Density-matrix conditions for heptalene in the Pariser–Parr–Pople model

The molecule is C₁₂H₁₀, with the SMILES C1=CC=C2C=CC=CC=C2C=C1. Its 12 carbons, numbered in that order, have one π orbital each, and the 13 bonds are 1–2–…–12, 1–12 and 4–10. The Hamiltonian is H = −Σ tᵢⱼhᵢⱼ + U Σ nᵢ↑nᵢ↓ + Σ Vᵢⱼ(nᵢ − 1)(nⱼ − 1), where hᵢⱼ = Σσ (c†ᵢσ cⱼσ + h.c.) hops along a bond. The hopping tᵢⱼ is 2.2 eV on 4–10, and 2.4 eV on the other bonds, with U = 11.13 eV. The geometry is idealized as flat, with bonds of 1.4 Å and regular rings. The last sum has each pair of atoms once. At r Å apart, Vᵢⱼ is the Mataga–Nishimoto form U/(1 + Ur/14.4) rounded to 0.01 eV, which at the shortest distances gives 5.35 eV at 1.40 Å, 4.13 eV at 2.19 Å and 3.77 eV at 2.523 Å.

We bound E₀, the lowest energy of this finite lattice model with 12 π electrons and any spin, by minimizing ⟨H⟩ under conditions that every two-electron density matrix obeys. The dual solutions are verified in interval arithmetic.

Bounds are rounded outwards (lower ones down, upper ones up). Gaps, gains and their percentages come from the printed numbers.

The Hückel levels are −5.387, −4.157, −3.592, −3.107, −2.400, 0, 0.692, 1.741, 2.400, 4.157, 4.553 and 5.101 eV, so 12 free electrons close a shell below a gap of 0.692 eV. The best determinant found, which breaks spin symmetry with |n↑ − n↓| up to 0.54, gives E₀ ≤ −19.987 eV and a Lanczos vector of spin 0 over 853,776 determinants gives E₀ ≤ −22.317 eV, a correlation energy of 2.330 eV.

Averaged over spin rotations and the four permutations of the atoms that preserve H, the one- and two-electron density matrices have 1431 distinct entries, which fix ⟨H⟩ and are tied by ⟨Σnᵢ⟩ = 12 and ⟨c†c(Σnᵢ − 12)⟩ = 0. Condition D asks for ⟨A†A⟩ ≥ 0 for every combination A of products cc, which gives blocks of 78 singlet and 66 triplet pairs. Alone, it lets all 66 electron pairs take the ground state of two electrons with the one-body terms divided by 11, after the products of charges are expanded. That energy is at least −5.2424 eV for a singlet and −5.2418 eV for a triplet, so E₀ ≥ 232.41 + 66×(−5.2424) = −113.5884 eV. This puts 5.99 electrons in one orbital.

Q does the same for c†c†, and G for c†c less a constant, with 144 charge and 144 spin operators. T1 and T2 ask for ⟨A†A + AA†⟩ ≥ 0 with A made of ccc or of c†cc, in which three-electron terms cancel. Here their terms lie on at most two atoms or on one of the 16 connected triples. Symmetry splits the blocks further.

conditions | largest block | seconds | E₀ ≥ | gap/correlation energy
DQ | 25 | 2.6 | −54.761 | 1392%
DG | 38 | 13 | −23.681 | 59%
DQG | 38 | 14 | −23.412 | 47%
DQG + T1 | 42 | 18 | −23.302 | 42%
DQG + T2 terms within a bond | 38 | 14 | −23.412 | 47%
DQG + T2 terms on any two atoms | 106 | 20 | −23.234 | 39%
DQG + T1 + T2 | 130 | 28 | −23.046 | 31%

The optima found violate the missing conditions by these lowest eigenvalues, for A with a unit vector of coefficients over distinct products of spin orbitals.

optimum | Q (singlet, triplet) | G (charge, spin) | T1 (spin ½, 3/2) | T2 (spin ½, 3/2)
D | −4.7, −4.7 | −29, −30 | −4.4, −1.8 | −16, −14
DQ | imposed | −5.0, −3.1 | −0.50, −0.50 | −5.0, −1.4
DG | −0.082, −0.023 | imposed | −0.029, ≥ 0 | −0.032, −0.016
DQG | imposed | imposed | −0.0099, ≥ 0 | −0.013, −0.015
DQG + T1 | imposed | imposed | imposed | −0.011, −0.015

A most violated T2 operator at the DQG optimum has 0%, 75% and 25% of its weight on one, two and three atoms. Of the 0.366 eV that T1 and T2 gain together, T1 alone brings 30% and T2 within bonds 0%. Taking one block out of DQG lowers its unrounded bound (in eV) by 26.037 for G's charge block, 0.850 for G's spin block, 0.204 for Q's singlets, 0.203 for D's singlets, 0.016 for Q's triplets and 0.005 for D's triplets. Some of the uncertified optimal moments compare with the symmetry-averaged trial state's as follows.

moment | DQ | DQG | all five | trial state
⟨n₁⟩ | 1.000 | 1.000 | 1.003 | 0.986
⟨n₂⟩ | 1.000 | 0.998 | 0.997 | 1.011
⟨n₃⟩ | 1.000 | 1.006 | 1.006 | 0.990
⟨n₄⟩ | 1.000 | 0.994 | 0.991 | 1.013
⟨n₁↑n₁↓⟩ | 0.000 | 0.130 | 0.142 | 0.138
⟨n₂↑n₂↓⟩ | 0.000 | 0.131 | 0.140 | 0.149
⟨n₃↑n₃↓⟩ | 0.000 | 0.132 | 0.142 | 0.141
⟨n₄↑n₄↓⟩ | 0.000 | 0.138 | 0.150 | 0.165
⟨h₁₂⟩ | 0.000 | 1.100 | 1.107 | 1.114
⟨h₂₃⟩ | 0.000 | 1.124 | 1.139 | 1.101
⟨h₃₄⟩ | 0.000 | 1.032 | 1.042 | 1.101
⟨h₄,₁₀⟩ | 0.000 | 0.701 | 0.721 | 0.477
⟨S₁·S₂⟩ | 0.000 | −0.287 | −0.270 | −0.273
⟨S₂·S₃⟩ | 0.000 | −0.296 | −0.283 | −0.267
⟨S₃·S₄⟩ | 0.000 | −0.254 | −0.240 | −0.261
⟨S₄·S₁₀⟩ | 0.000 | −0.115 | −0.109 | −0.008
natural occupation 5 | 1.000 | 1.822 | 1.837 | 1.824
natural occupation 6 | 1.000 | 1.161 | 1.171 | 0.998
natural occupation 7 | 1.000 | 0.777 | 0.758 | 0.981
natural occupation 8 | 1.000 | 0.236 | 0.233 | 0.175

As the electron number N varies, the first three rungs give these lower bounds.

N | best determinant | trial spin | E₀ ≤ | DQ | DG | DQG | last gap/correlation energy
10 | −22.239 | 0 | −24.863 | −43.688 | −25.772 | −25.610 | 28%
11 | −23.137 | 1/2 | −25.614 | −51.487 | −27.138 | −26.888 | 51%
12 | −19.987 | 0 | −22.317 | −54.761 | −23.681 | −23.412 | 47%
13 | −11.085 | 1/2 | −13.779 | −40.346 | −15.754 | −15.157 | 51%
14 | 1.039 | 0 | −1.286 | −21.232 | −3.405 | −2.341 | 45%